The saturation field of a spin-½ Heisenberg strip with two sites, three triangles and one hexagon per cell

Each cell n ∈ ℤ has spins aₙ and bₙ of length ½ (ħ = 1), and

H = H₀ − h Sᶻ_total, with H₀ = Σₙ [aₙ·bₙ + bₙ·aₙ₊₂ − aₙ·aₙ₊₁ + aₙ·aₙ₊₂ − bₙ·bₙ₊₂].

Bracket h_sat, the least h at which the polarized state is a ground state.

Bounds and percentage ranges are rounded outwards (lower ends down, upper ends up), sometimes with a tiny safety margin, but values after ≈ are rounded to the nearest. Excesses come from the printed numbers.

The polarized state has ⟨H₀⟩ = 3 × 1/4 − 2 × 1/4 = 0.25 per cell. A magnon (one spin lowered by a step) of momentum k costs an eigenvalue of h + T, where the Hermitian matrix T has

T_aa = −1 − cos k + cos 2k, T_bb = −cos 2k, T_ab = 0.5 (1 + e^(−2ik)).

With u = cos k, det(h + T) = h² − uh − h − 4u⁴ + 2u³ + 5u² − u − 2. This is h(h − 2) at k = 0 and h² − 2 at k = π. Over all k, the largest root in h occurs at k ≈ 0.401π. Below it a magnon lowers the energy, so h_sat ≥ h₁ ≈ 2.15033.

For each spin let ν = ½ − Sᶻ and β = S⁺. Then, summing the quadratic form over sites, H = const + β†(h + T)β + V, with

V = Σₙ [ν(aₙ)ν(bₙ) + ν(bₙ)ν(aₙ₊₂) − ν(aₙ)ν(aₙ₊₁) + ν(aₙ)ν(aₙ₊₂) − ν(bₙ)ν(bₙ₊₂)].

Magnons attract through ν(aₙ)ν(aₙ₊₁) and ν(bₙ)ν(bₙ₊₂), so h₁ might not suffice.

N magnons that change H₀ by E prove h_sat ≥ −E/N. On Bloch sums of the magnon pairs a₁a₂, a₁b₂, a₁a₄ and a₁a₆ with momentum π, H₀ changes by [[−4, 0.5, 1, 0], [0.5, −1, 0.5, 0], [1, 0.5, −2, 1], [0, 0, 1, −2]], with lowest level at most −4.4971, so h_sat ≥ 2.2485, above h₁. Each row below limits the span from the first magnon to the last, in sites ordered a₁, b₁, a₂, …, which cramps the larger N.

N | greatest span | states | momentum | mean span | h_sat ≥ | above h₁?
2 | 48 | 96 | π | 3.1 | 2.2702 | yes
3 | 24 | 552 | 0.64π | 13.8 | 2.1968 | yes
4 | 16 | 1120 | 0 | 12.1 | 2.1396 | no
5 | 12 | 990 | 0.28π | 11.0 | 1.7187 | no
6 | 12 | 1584 | 0 | 11.2 | 1.5085 | no

The two magnons favour a₁a₂ (78%), a₁a₄ (16%) and a₁a₆ (3.5%), with the rest spread over other configurations.

From above, H is the sum of the translates of

K = (1/2) (a₂·b₂ + a₃·b₃ + b₁·a₃ + b₂·a₄) − (1/2) (a₂·a₃ + a₃·a₄) + a₂·a₄ − b₁·b₃ − h[(1/3) (aᶻ₂ + aᶻ₃ + aᶻ₄ + bᶻ₁ + bᶻ₂ + bᶻ₃)],

whose polarized state lies below all its states with 1, 2, 3 and 4 magnons beyond h ≈ 3.00000, 2.625, 1.750 and 1.312 respectively (no larger number needs more than the highest of these), so h_sat ≤ 3.00001. Longer runs of sites, and added terms that cancel between translates, give these upper bounds:

best cluster tried of each length | equal shares | best terms added | excess over 2.2702 | time
b₁…a₄ | 3.00001 | 2.50001 | 10% | 0.1 s
a₁…a₄ | 2.778 | 2.50001 | 10% | 0.1 s
b₁…a₅ | 2.691 | 2.50001 | 10% | 0.3 s
a₁…a₅ | 2.924 | 2.372 | 4.5% | 3 s

So 2.2702 ≤ h_sat ≤ 2.372, which exceeds h₁ by 5.5 to 10.4%. The lower bound comes from the row with N = 2 and greatest span 48, and the upper from the row a₁…a₅, by separate certificates that are not printed.

With coupling g on aₙ·aₙ₊₁ + bₙ·bₙ₊₂, and 2, 3 and 4 magnons kept within spans of only 32, 16 and 10 sites, which can understate or hide their binding:

g | h₁ | reached at | from 2 to 4 magnons | best upper bound on b₁…a₅
−0.25 | 2.7600 | k ≈ 0.474π | 2.7786 (N = 2) | 2.8751
−0.5 | 2.5390 | k ≈ 0.450π | 2.5945 (N = 2) | 2.7501
−1.5 | 2 | k = 0 | no clear gain | 2.2501
−2 | 2 | k = 0 | not needed | 2.0001
−3 | 2 | k = 0 | not needed | 2.0001